Building the Kantorovich potential of four electrons on 8 sites of a square lattice

A finite lattice model has four electrons, at most one per site. The sites are A (0,0), B (1,0), C (2,0), D (0,1), E (1,1), F (2,1), G (1,2), H (2,2):

  A B C
  D E F
    G H

The gate-screened pair energy 200(1/r − 1/√(r² + 36)) is rounded to w = 167, 109, 68, 58, 41 at squared distances r² = 1, 2, 4, 5, 8. The mean occupations are ρ = A 0.5, B 0.8, C 0.2, D 0.6, E 0.7, F 0.3, G 0.6, H 0.3. A plan is a mixture of configurations (lists of occupied sites) with these means, and V is the least mean repulsion of any plan. No quantum state with these occupations has less.

The pair energies are
    B   C   D   E   F   G   H
A 167  68 167 109  58  58  41
B     167 109 167 109  68  58
C          58 109 167  58  68
D             167  68 109  58
E                 167 167 109
F                     109 167
G                         167

Given any potential u on the sites, call a configuration's repulsion minus its sum of u its net energy. If c is the lowest of the 70 net energies, averaging gives V ≥ c + Σ u_i ρ_i. Start from the Fermi–Amaldi potential, 3/4 of Σ_{j≠i} w_ij ρ_j, rounded: u = A 291, B 293, C 288, D 302, E 370, F 317, G 270, H 256. The lowest is ACEH, with c = 504 − 291 − 288 − 370 − 256 = −701, so V ≥ −701 + 1211.6 = 510.6.

If every lowest configuration has at most k electrons in a set S, but ρ(S) > k, raising u on S by δ gains δ(ρ(S) − k), until a fuller configuration ties. Each step scans many sets for an S with a large gain. It lists the configurations that are lowest, then one that ties with them soonest and its present net energy.
1. S = ABDE has ρ = 2.6 but gets 2 from ACEH. ACDE has 3 there, at 678 − 291 − 288 − 302 − 370 = −573, so δ = 128. Now u = (419, 421, 288, 430, 498, 317, 270, 256), c = −957, V ≥ 587.4.
2. S = G has ρ = 0.6 but gets none from ACDE, ACEH. ACEG has 1 there, at 569 − 419 − 288 − 498 − 270 = −906, so δ = 51. Now u = (419, 421, 288, 430, 498, 317, 321, 256), c = −957, V ≥ 618.
3. S = BDEFG has ρ = 3 but gets at most 2 from ACDE, ACEG, ACEH. BDEH has 3 there, at 668 − 421 − 430 − 498 − 256 = −937, so δ = 20. Now u = (419, 441, 288, 450, 518, 337, 341, 256), c = −997, V ≥ 638.
4. S = AB has ρ = 1.3 but gets 1 from ACDE, ACEG, BDEH, BDFG. ABEG has 2 there, at 736 − 419 − 441 − 518 − 341 = −983, so δ = 14. Now u = (433, 455, 288, 450, 518, 337, 341, 256), c = −1011, V ≥ 642.2.

The lowest configurations can now be mixed into ρ, and such a plan attains the bound:
probability | configuration | repulsion | sum of u
0.3 | BDFG | 109 + 109 + 68 + 68 + 109 + 109 = 572 | 1583
0.2 | ABEG | 167 + 109 + 58 + 167 + 68 + 167 = 736 | 1747
0.2 | BDEH | 109 + 167 + 58 + 167 + 58 + 109 = 668 | 1679
0.1 | ABEH | 167 + 109 + 41 + 167 + 58 + 109 = 651 | 1662
0.1 | ACDE | 68 + 167 + 109 + 58 + 109 + 167 = 678 | 1689
0.1 | ACEG | 68 + 109 + 58 + 109 + 58 + 167 = 569 | 1580
Hence V = 0.3·572 + 0.2·736 + 0.2·668 + 0.1·651 + 0.1·678 + 0.1·569 = 642.2, which is 165.33 below the mean field, Σ_{i<j} w_ij ρ_i ρ_j = 807.53. Relative to that 165.33, the gap was 80% initially, 33% after step 1, 15% after step 2 and 2.5% after step 3.

Since c doesn't depend on ρ, the same u is a tangent bound for every other density:
charge moved | tangent bound | exact | an optimal plan
0.1 from A to H | 642.2 − 0.1·177 = 624.5 | 624.5 | 0.3 BDEH + 0.3 BDFG + 0.2 ACEG + 0.1 ABEG + 0.1 ABEH
0.3 from E to C | 642.2 − 0.3·230 = 573.2 | 590.4 | 0.3 BCDG + 0.2 ABEH + 0.2 BDFG + 0.1 ABDF + 0.1 ACEG + 0.1 ACEH
0.4 from B to G | 642.2 − 0.4·114 = 596.6 | 647 | 0.3 AEGH + 0.3 BDFG + 0.1 ACEG + 0.1 ADEG + 0.1 BDEG + 0.1 CDEG
0.4 from D to C | 642.2 − 0.4·162 = 577.4 | 635.4 | 0.3 BCEG + 0.2 ABFG + 0.2 ACEH + 0.1 ABEH + 0.1 BCDE + 0.1 BDFG